Twelve bosons on Haldane's sphere at 2l = 6 with V₀ and V₂ repulsion

N = 12 bosons share the 7 orbitals of one Landau level on a sphere, a finite shell with l = 3. That is the value 2l = (2/3) N − 2 of the Read–Rezayi ν = 3/2 state. With n_m the number of pairs of angular momentum 2l − m (m even), and Haldane's pseudopotentials V_m as coefficients,
H = n₀ + 0.25 n₂.
Bound the ground-state energy E.

Bounds are rounded outwards (lower ones down, upper ones up), and the certificate's constant down. Gaps come from the printed numbers, and the shares of the excess are rounded to sum to 100%.

The 4 numbers n_m ≥ 0 sum to 66. Spread evenly over the pair states they give 35.95, the mean energy of all 18,564 states. The occupations 3006003 of the L_z orbitals give E ≤ 27.57. An unrestricted condensate (50 ms) gives E ≤ 29.08. The best vector in 676 occupation states (30 ms) gives E ≤ 24.64. Gaps to the best upper bound are given as shares of the 11.31 gained below that mean.

Minimizing ⟨H⟩ over mean n_m, under conditions that every state obeys, bounds E from below. The rank-k density multipole has the square G_k = 12 + 2 Σ R_k(m) n_m ≥ 0, where the 6j symbol in R_k(m) = 7(−1)^m{3 3 6−m; 3 3 k} makes it a polynomial in x = (6 − m)(7 − m)/24 − 1: R₁ = x, R₂ = (24 x² + x − 8)/15.
With G₁ alone, the minimum 20.59 has n₀ = 60/11 and n₂ = 666/11, where R₁ ≈ 0.750, −0.167 and G₁ = 0. Dually, with rounded multipliers, every V_m ≥ 0.3863 + 0.8182 R₁, and Σ R_k n_m ≥ −6, so E ≥ 66·0.3863 − 6·0.8182 ≥ 20.58.
With G₁ and G₂ alone, the minimum 24.16 has n₀ = 170/11, n₂ ≈ 34.83 and n₄ = 110/7, where R₂ ≈ 0.417, −0.500, 0.317 and G₁ = G₂ = 0. Dually, again with rounded multipliers, every V_m ≥ 0.4404 + 0.6558 R₁ + 0.1623 R₂, so E ≥ 66·0.4404 − 6·0.8181 ≥ 24.15.
Each row gives the bound, and the multipole that its minimum violates most, both from unrounded n_m.
conditions | E ≥ | gap | worst multipole | time
G_k, k ≤ 1 | 20.59 | 36% | G₂ = −44 | <1 ms
G_k, k ≤ 2 | 24.16 | 4.2% | all ≥ 0 | <1 ms

A rounded certificate for the full linear program subtracts
0.328 G₁ + 0.081 G₂
from H, leaving the constant −4.9080 and pair energies ≥ 0.4403. So E ≥ 66·0.4403 − 4.9080 ≥ 24.15. The best trial state's excess of 0.49 over that sits, by unrounded values, in G₂ (74%) and n₆ (24%), with the other 2% in smaller terms. The unrounded certificate, which isn't printed, proves the stronger 24.16.

In all, 24.16 ≤ E ≤ 24.64, with the lower bound from the unrounded certificate.

The mean n_m at each optimum, and the structure factor from all the unrounded n_m (uncertified):
m | x | spread evenly | linear program | best trial
0 | 0.75 | 30.64 | 15.45 | 16.14
2 | −0.17 | 21.21 | 34.83 | 33.99
4 | −0.75 | 11.79 | 15.71 | 13.72
6 | −1.00 | 2.36 | 0 | 2.15
G_k/12 for k = 1, …, 6, linear program: 0, 0, 2.83, 2.65, 3.61, 2.36.
Best trial: 0.00, 0.37, 2.41, 3.11, 3.07, 2.57.

With the same H and other fluxes:
2l | E ≥ | E ≤
4 | 33.85 | 33.86
5 | 28.39 | 29.08
6 | 24.16 | 24.64
7 | 20.75 | 21.28
The cusp E(5) + E(7) − 2E(6) lies between −0.14 and 2.04, which leaves its sign open.